Anharmonic zero-point energy of trifluoroarsine

In dimensionless normal coordinates q ∈ ℝ⁶, without rotational and Coriolis terms, model trifluoroarsine (SMILES F[As](F)F) by H = Σωᵢ(pᵢ² + qᵢ²)/2 + V₃ + V₄ + 0.03Σqᵢ⁶, with pᵢ = −i∂ᵢ. In cm⁻¹, ω₁ = 721 (As–F stretch), ω₂ = 681 (As–F stretch), ω₃ = 681 (As–F stretch), ω₄ = 326 (bend), ω₅ = 252 (bend) and ω₆ = 252 (bend), and

V₃ = −19q₁³ − 9.9q₁²q₄ − 63(q₁q₂² + q₁q₃²) − 16q₂³ + 47q₂q₃² − 4.5q₄³ − 12(q₄q₅² + q₄q₆²) − 5q₅³ + 15q₅q₆²,
V₄ = 0.71q₁⁴ + 4.5(q₁²q₂² + q₁²q₃²) − 1.3q₁²q₄² − 0.98(q₁²q₅² + q₁²q₆²) + 1.4(q₂⁴ + q₃⁴) + 2.8q₂²q₃² − 2(q₂²q₄² + q₃²q₄²) − 1.1(q₂²q₅² + q₃²q₆²) − 2.6(q₂²q₆² + q₃²q₅²) + 0.15q₄⁴ + 0.53(q₄²q₅² + q₄²q₆²) + 0.35(q₅⁴ + q₆⁴) + 0.7q₅²q₆².

These are the leading terms, rounded, of a fit to B3LYP/def2-TZVPP gradients (dropping the other terms can break the symmetry), and the sextic wall is added by hand. Bound the lowest eigenvalue E. All claims are about this model, not about experiment.

Bounds, including any figure marked "at least", are rounded outwards (lower ones down, upper ones up), and the threshold for t is rounded up. Widths and percentages come from the printed numbers.

The wall is needed. Without it, the potential along q = t(1, 0, 0, 1, 0, 0) is 523.5t² − 33.4t³ − 0.44t⁴, negative beyond t = 13.4, so a wave packet moved out there has arbitrarily low energy.

The harmonic ground state has energy 1456.5, plus ¾(0.71 + 2.8 + 0.15 + 0.7) + ¼(9 − 1.3 − 1.96 + 2.8 − 4 − 2.2 − 5.2 + 1.06 + 0.7) = 2.995 from V₄ and 0.3375 from the wall. So E ≤ 1459.8325. At second order, V₃'s mean slopes lower this by 91.5²/1442 + 0.5²/1362 + 23.7²/652 = 6.668, and its three-quantum states by 1.658 (0.476 from q₁q₂²). The result, 1451.507, is no bound.

For polynomials Wᵢ(q), ‖(∂ᵢ + Wᵢ)ψ‖² ≥ 0 says that pᵢ² ≥ ∂ᵢWᵢ − Wᵢ². So E ≥ L if the potential plus Σωᵢ(∂ᵢWᵢ − Wᵢ²)/2 − L is a sum of squares. A semidefinite program finds W and Gram matrices of sizes 45, 17, 17 and 5, which are then made exact and checked. The slack is the distance from L to the best upper bound, 1451.523, relative to the 8.31 by which the harmonic state lies above that.

terms in Wᵢ | coefficients | L | slack | time
linear | 22 | 952.1 | 6010% | 800 ms
linear, and qᵢ², qᵢ³ | 32 | 1296.0 | 1870% | 700 ms
any quadratic (without qᵢ³) | 78 | 1424.7 | 323% | 800 ms
cubic in qᵢ and one other mode | 126 | 1450.4 | 14% | 1.0 s
any cubic | 214 | 1451.14 | 4.6% | 2.2 s

Ritz's method gives E ≤ 1453.20 with up to 2 quanta (28 states), 1451.530 with up to 4 quanta (210 states), 1451.524 with up to 6 quanta (924 states) and 1451.523 with up to 10 quanta (8008 states).

The last certificate's largest terms are

W₁ ≈ 0.999q₁ − 0.08 − 0.034q₃² − 0.032q₂²
W₂ ≈ 0.998q₂ − 0.058q₁q₂ − 0.023q₂² + 0.019q₃²
W₃ ≈ 0.997q₃ − 0.057q₁q₃ + 0.05q₂q₃ + 0.005q₁q₂q₃
W₄ ≈ 0.998q₄ − 0.044 − 0.015q₅² − 0.014q₆²
W₅ ≈ q₅ − 0.028q₄q₅ − 0.02q₅² + 0.019q₆²
W₆ ≈ 0.999q₆ + 0.04q₅q₆ − 0.029q₄q₆ − 0.006q₂²q₆

To first order, −63q₁q₂² calls for 2·(−63)/2083 = −0.060 as the coefficient of q₁q₂ in W₂; the optimum has −0.058. The dual program is a relaxation: it minimizes the energy over moments of q that obey just these inequalities. The next table gives the fall in L when one Wᵢ alone is kept linear, and uncertified moments for linear W / cubic W / the best Ritz state.

mode | loss | ⟨q⟩ | ⟨q²⟩ | ⟨q⁴⟩
1 (721) | 29 | 0.094 / 0.128 / 0.127 | 0.864 / 0.521 / 0.520 | 25.61 / 0.76 / 0.82
2 (681) | 31 | −0.020 / 0.001 / 0.001 | 0.860 / 0.505 / 0.505 | 30.11 / 0.74 / 0.77
3 (681) | 33 | 0 | 0.832 / 0.505 / 0.505 | 39.07 / 0.73 / 0.77
4 (326) | 4.7 | 0.110 / 0.075 / 0.075 | 0.912 / 0.510 / 0.510 | 29.25 / 0.78 / 0.78
5 (252) | 5.5 | −0.035 / 1×10⁻⁵ / −4×10⁻⁵ | 0.717 / 0.504 / 0.504 | 26.04 / 0.76 / 0.76
6 (252) | 0.50 | 0 | 0.636 / 0.504 / 0.504 | 27.73 / 0.76 / 0.76

Of the first row's slack, the second row (one-mode terms) removes 69%, and the fourth (those and pairs of modes) 99.78%. For this model of trifluoroarsine, 1451.14 ≤ E ≤ 1451.523, a width of 0.026% of E. The harmonic value 1456.5 is too high by at least 4.9, and the second-order one is not excluded. With the wall raised from 0.03, the same methods give [1451.66, 1452.24] (width 0.58) at 0.09 and [1453.1, 1454.7] (width 1.6) at 0.3.

Gaps and ratios use the printed bounds unless stated. Intermediate decimals and uncertified values are each rounded from full precision. The final lower bound is the row 'any cubic', and needs its whole certificate, not just the terms printed.